Testing second-order perturbation theory for a cosine potential between two walls

(a) A particle on 0 < θ < π, with ψ = 0 at both ends, has H = −d²/dθ² + V with V = 6 cos θ − 3 cos 2θ (ħ²/2m = 1). E₀ is its lowest energy. Let C be the energy through second order in P = V. First order is too high and the second-order term is negative, which suggests E₀ ≥ C. Prove or refute this.
(b) As in (a), with V = 6 cos θ − 6 cos 2θ.

Bounds are rounded outwards (lower ones down, upper ones up), and in the proof C is rounded towards E₀. Gaps and percentages come from the rounded numbers as printed.

(a) Writing ψ = f(θ) sin θ turns H into −∇² + V on f, where ∇²f = f″ + 2f′ cot θ, with weight sin²θ, and V gains the constant 1. With c = cos θ ∈ [−1, 1] and the constant 1 included, V = −6c² + 6c + 4.

Without P = −6c² + 6c + 3 the state is φ = 1, at energy 1. Averaging over the normalized measure, ⟨cⁿ⁺²⟩/⟨cⁿ⟩ = (n + 1)/(n + 4) and odd moments vanish, so ⟨c²⟩ = 1/4 and ⟨c⁴⟩ = 1/8. Then the first order is ⟨−6c² + 6c + 3⟩ = −3/2 + 3 = 3/2. The correction gφ solves −∇²g = 6c² − 6c − 3/2, and matching powers gives g = 3c²/4 − 2c. The second order is
  ⟨g(P − 3/2)⟩ = ⟨−9c⁴/2 + 33c³/2 − 87c²/8 − 3c⟩ = −9/16 − 87/32 = −105/32
so C = 1 + 3/2 − 105/32 = −25/32 > −0.782.

Take f = 1 − 3c + 3c², so that f′ = (3 − 6c) sin θ. Averaging over the normalized measure, ⟨cⁿ⁺²⟩/⟨cⁿ⟩ = (n + 1)/(n + 4) and odd moments vanish, so ⟨c²⟩ = 1/4, ⟨c⁴⟩ = 1/8 and ⟨c⁶⟩ = 5/64. Then
  norm = ⟨9c⁴ − 18c³ + 15c² − 6c + 1⟩ = 9/8 + 15/4 + 1 = 47/8
  kinetic = ⟨−36c⁴ + 36c³ + 27c² − 36c + 9⟩ = −9/2 + 27/4 + 9 = 45/4
  potential = ⟨−54c⁶ + 162c⁵ − 162c⁴ + 54c³ + 18c² − 18c + 4⟩ = −135/32 − 81/4 + 9/2 + 4 = −511/32
and E₀ ≤ (45/4 − 511/32)/(47/8) = −151/188 < −0.803. That is less than C, so the claim is false.

A valid lower bound. For real W(θ), integrating ‖f′ + Wf‖² by parts gives H = A†A + U, with A = d/dθ + W and U = V + div W − W², where div W = W′ + 2W cot θ. As A†A ≥ 0, E₀ ≥ inf U, and a number lies under U if the difference can be written with no negative term. With W = (kc² + bc + a) sin θ, U = k²c⁶ + 2bkc⁵ + (2ak + b² − k²)c⁴ + (2ab − 2bk + 5k)c³ + (a² − 2ak − b² + 4b − 6)c² + (−2ab + 3a − 2k + 6)c − a² − b + 4, and inf U is largest near a = −2.14, b = 0.310 and k = 0.136. For W = (7c²/50 + 31c/100 − 107/50) sin θ,
  div W = 7c³/10 + 31c²/25 − 67c/10 − 31/100 and W² = −49c⁶/2500 − 217c⁵/2500 + 5227c⁴/10000 + 1767c³/1250 − 50827c²/10000 − 3317c/2500 + 11449/2500
  U = 49c⁶/2500 + 217c⁵/2500 − 5227c⁴/10000 − 446c³/625 + 3227c²/10000 + 1567c/2500 − 556/625
  U + 107/100 = (c + 1)(1 − c)[(c + 1/2)²[(1 − c)(49c/2500 + 217/2500) + 21/20000] + (9747/20000)(c + 65/114)²] ≥ 0
so E₀ ≥ −107/100 = −1.07.

So −1.070 ≤ E₀ ≤ −0.803, a gap of 3.4% of the zero-point energy (7.95). Numerically (uncertified) E₀ ≈ −1.0501. On the same scale the lower bound misses it by 0.25%, and the upper by 3.1%. C ≈ −0.7813 lies above the numerical E₀ by 3.4% of that scale.

(b) With c = cos θ ∈ [−1, 1] and the constant 1 included, V = −12c² + 6c + 7.

Without P = −12c² + 6c + 6 the state is φ = 1, at energy 1. Averaging over the normalized measure, ⟨cⁿ⁺²⟩/⟨cⁿ⟩ = (n + 1)/(n + 4) and odd moments vanish, so ⟨c²⟩ = 1/4 and ⟨c⁴⟩ = 1/8. Then the first order is ⟨−12c² + 6c + 6⟩ = −3 + 6 = 3. The correction gφ solves −∇²g = 12c² − 6c − 3, and matching powers gives g = 3c²/2 − 2c. The second order is
  ⟨g(P − 3)⟩ = ⟨−18c⁴ + 33c³ − 15c²/2 − 6c⟩ = −9/4 − 15/8 = −33/8
so C = 1 + 3 − 33/8 = −1/8 > −0.13.

Take f = 1 − 5c + 6c², so that f′ = (5 − 12c) sin θ. Averaging over the normalized measure, ⟨cⁿ⁺²⟩/⟨cⁿ⟩ = (n + 1)/(n + 4) and odd moments vanish, so ⟨c²⟩ = 1/4, ⟨c⁴⟩ = 1/8 and ⟨c⁶⟩ = 5/64. Then
  norm = ⟨36c⁴ − 60c³ + 37c² − 10c + 1⟩ = 9/2 + 37/4 + 1 = 59/4
  kinetic = ⟨−144c⁴ + 120c³ + 119c² − 120c + 25⟩ = −18 + 119/4 + 25 = 147/4
  potential = ⟨−432c⁶ + 936c⁵ − 552c⁴ − 78c³ + 187c² − 64c + 7⟩ = −135/4 − 69 + 187/4 + 7 = −49
and E₀ ≤ (147/4 − 49)/(59/4) = −49/59 < −0.83. That is less than C, so the claim is false.

A valid lower bound. With W = (bc + a) sin θ, U = b²c⁴ + 2abc³ + (a² − b² + 4b − 12)c² + (−2ab + 3a + 6)c − a² − b + 7, and inf U is largest near a = −2.09 and b = 1.12. For W = (9c/8 − 2) sin θ,
  div W = 9c²/2 − 6c − 9/8 and W² = −81c⁴/64 + 9c³/2 − 175c²/64 − 9c/2 + 4
  U = 81c⁴/64 − 9c³/2 − 305c²/64 + 9c/2 + 15/8
  U + 2 = 81c⁴/64 − 9c³/2 − 305c²/64 + 9c/2 + 31/8 = (c + 5/6)²[(1 − c)(171/32 − 81c/64) + 7/256] + (53c/384 + 1337/9216) ≥ 0
so E₀ ≥ −2.

So −2.00 ≤ E₀ ≤ −0.83, a gap of 11% of the zero-point energy (10.4). Numerically (uncertified) E₀ ≈ −1.571. On the same scale the lower bound misses it by 4.1%, and the upper by 7.1%. C = −0.125 lies above the numerical E₀ by 14% of that scale.